Stability against breakup of e⁺ e⁺ e⁺ e⁻ e⁻

Five point charges move in continuous three-dimensional space, with H = Σ pᵢ²/2mᵢ + Σᵢ<ⱼ qᵢqⱼ/rᵢⱼ and ħ = 1. Particles 1 to 5 are e⁺, e⁺, e⁺, e⁻, e⁻, with charges +1, +1, +1, −1, −1 and masses 1, 1, 1, 1, 1 in electron masses, so that energies are in hartree. Only Coulomb forces act, and nothing decays. E is the bottom of the spectrum, at zero total momentum. No exclusion principle is imposed, as if identical particles were bosons or all had different internal states. Labels such as 14 name groups of particles. Is there a bound state, and by how much?

All bounds are rounded outwards (lower ones down, upper ones up). Percentages come from the printed numbers and, except the first trial function's, are rounded down.

By the HVZ theorem the continuum starts at the lowest breakup into two fragments. A trial energy proves binding only against lower bounds on those. A fragment with no attraction counts as 0, and a pair with attraction −g/r and ν = 1/mᵢ + 1/mⱼ has −g²/(2ν). Triples are bounded below by a verified local energy (Barta) or by their pairs, and quadruples by a splitting into triples or by H₂'s clamped-nuclei curve. Upper bounds come from Gaussians or from their own breakups. Rounded outwards:
14 (e⁺ e⁻), 15, 24, 25, 34, 35: g = 1, ν = 2, energy −0.25
124 (e⁺ e⁺ e⁻), 125, 134, 135, 234, 235: [−0.26380, −0.26200], at least 4.8% below its pair 14
145 (e⁺ e⁻ e⁻), 245, 345: [−0.26380, −0.26200], at least 4.8% below its pair 14
1234 (e⁺ e⁺ e⁺ e⁻), 1235: [−0.37552, −0.26200]
1245 (e⁺ e⁺ e⁻ e⁻), 1345, 2345: [−0.57011, −0.51600]

The breakups, up to symmetry, are:
fragments | their charges | energy
1245 + 3 | 0, +1 | [−0.57011, −0.51600]
124 + 35 | +1, 0 | [−0.51380, −0.51200]
145 + 23 | −1, +2 | [−0.26380, −0.26200]
1234 + 5 | +2, −1 | [−0.37552, −0.26200]
123 + 45 | +3, −2 | 0
The lowest is 1245 + 3.

A first trial function is exp(−Σ aᵢⱼrᵢⱼ²), with a₁₄ = a₁₅ = a₂₄ = a₂₅ = a₃₄ = a₃₅ = 0.019 and the rest zero. Its kinetic energy is (3/2)Σaν ≈ (3/2)(6 × 0.019 × 2) ≈ 0.342. Each ⟨1/r⟩ is √(8/(πΩ)), where Ω is the pair's resistance in a network of conductances aᵢⱼ: Ω₁₂ = Ω₁₃ = Ω₂₃ = 52.63, Ω₁₄ = Ω₁₅ = Ω₂₄ = Ω₂₅ = Ω₃₄ = Ω₃₅ = 35.09, Ω₄₅ = 35.09. The potential energy is 3 × 0.2200 − 6 × 0.2694 + 0.2694 ≈ −0.687. The total, about −0.345, is 39% short of −0.57011.

Sums of such Gaussians, symmetrized and with every aᵢⱼ locally optimized as a random search adds terms, under a growing cap on their widths, give in ball arithmetic the upper bounds U. Margins are relative, and rounded down.
Gaussians | U | margin below −0.57011 | below −0.51600 (no proof) | seconds
1 | −0.487 | −14.6% | −5.63% | 0.2
4 | −0.539 | −5.46% | 4.45% | 0.5
12 | −0.552 | −3.18% | 6.97% | 2.1
35 | −0.55594 | −2.49% | 7.74% | 6.2
100 | −0.55646 | −2.40% | 7.84% | 18
300 | −0.55652 | −2.39% | 7.85% | 110

The best U is 0.041 below the fragments' own upper bound, but two upper bounds prove nothing. Binding stays unproved until 1245 + 3 can be shown to lie above −0.55652. A separate splitting of H into triples gives E ≥ −0.8628, so the binding energy is at most 0.347.

In the last trial state (⟨1/r⟩ is rounded so as to raise the energy, and ⟨r⟩ is uncertified):
pairs | qᵢqⱼ | ⟨1/r⟩ | ⟨r⟩ | ⟨r⟩ of the pair alone
12, 13, 23 | +1 | 0.19488 | 6.60 | –
14, 15, 24, 25, 34, 35 | −1 | 0.32218 | 4.99 | 3.00
45 | +1 | 0.23546 | 5.49 | –